A Delsarte–Yudin test of the tensor product of simplices with 4 and 4 vertices as a ground state of 1/r on S⁸

N = 16 classical particles lie on the unit sphere in ℝ⁹, and r is the chord between two. The energy E sums 1/r over all 120 pairs, and E₀ is its minimum. The candidate is the tensor products of unit vectors to the vertices of regular simplices of 4 and 4 points.

Bounds are rounded outwards (lower ones down, upper ones up). Unlike other decimals, differences from a bound (also as percentages) use its printed value.

Inner products multiply. Changing a factor contributes −1/3 and −1/3 respectively, in 3 and 3 ways.

With t = x·y = 1 − r²/2, a pair has f(t) = 1/(2 − 2t)^(1/2). The zonal polynomials of S⁸ are P₁ = t, P₂ = (9t² − 1)/8, P₃ = (11t³ − 3t)/8, … Decimals are calculated from unrounded values, and then rounded.
t | partners n | f | P₂ | P₃
−1/3 | 6 | 0.612372 | 0 | 2/27
1/9 | 9 | 0.75 | −1/9 | −29/729
So E/N = ½ Σ n f = 5.21212. The candidate's structure factors S_k = 1 + Σ n P_k are S₁ = 0, S₂ = 0, S₃ = 88/81, so it's a 2-design. Any configuration's S_k are sums of squares, and for h = Σ c_k P_k,
2E/N = 16c₀ − h(1) + Σ n (f − h) + Σ_(k≥1) c_k S_k.
A bound needs h ≤ f and c₁, c₂, … ≥ 0.

Interpolating f at its own −1/3, −1/3, 1/9, 1/9 gives Newton coefficients 0.612372, 0.22964, 0.18005, 0.162965, and h = 0.736978 + 0.400154 P₁ + 0.240521 P₂ + 0.11852 P₃. It proves E₀/N ≥ 5.1477, and misses the candidate by (c₃S₃)/2 ≈ 0.0644.

In an ideal 2-design, the 15 partners would have Σt = −1, Σt² = 7/9. Radau quadrature puts them at −1 and the root of 63t + 1, with weights 0.77, 14.23. The divided differences of f at −1, −1/63, −1/63 are
order 0: 0.5, 0.701561, 0.701561
order 1: 0.204812, 0.345299
order 2: 0.142754
Newton's products expand as
t + 1 = 1 + P₁
(t + 1)(t + 1/63) = 8/63 + (64/63) P₁ + (8/9) P₂
So h = 0.722939 + 0.349831 P₁ + 0.126892 P₂. The slack f − h = (t + 1)(t + 1/63)² f⁽³⁾(ξ)/6 is nonnegative, like every derivative of f. Hence E₀/N ≥ (16c₀ − h(1))/2 ≈ (16 × 0.722939 − 1.19966)/2, and
5.1836 ≤ E₀/N ≤ 5.2122.

These bounds differ by 0.0286, which is 7.5% of the 0.382 saved over random positions. Of the slack, 63.8% comes from t = −1/3 and 36.2% from t = 1/9. The candidate is not a ground state: numerical descent reaches a verified E/N ≤ 5.1900, which is below the candidate's E/N by 0.0221, or 77% of the gap. So 5.1836 ≤ E₀/N ≤ 5.1900.

Lower degrees give 5.134 (degree 1, contacts at −0.067).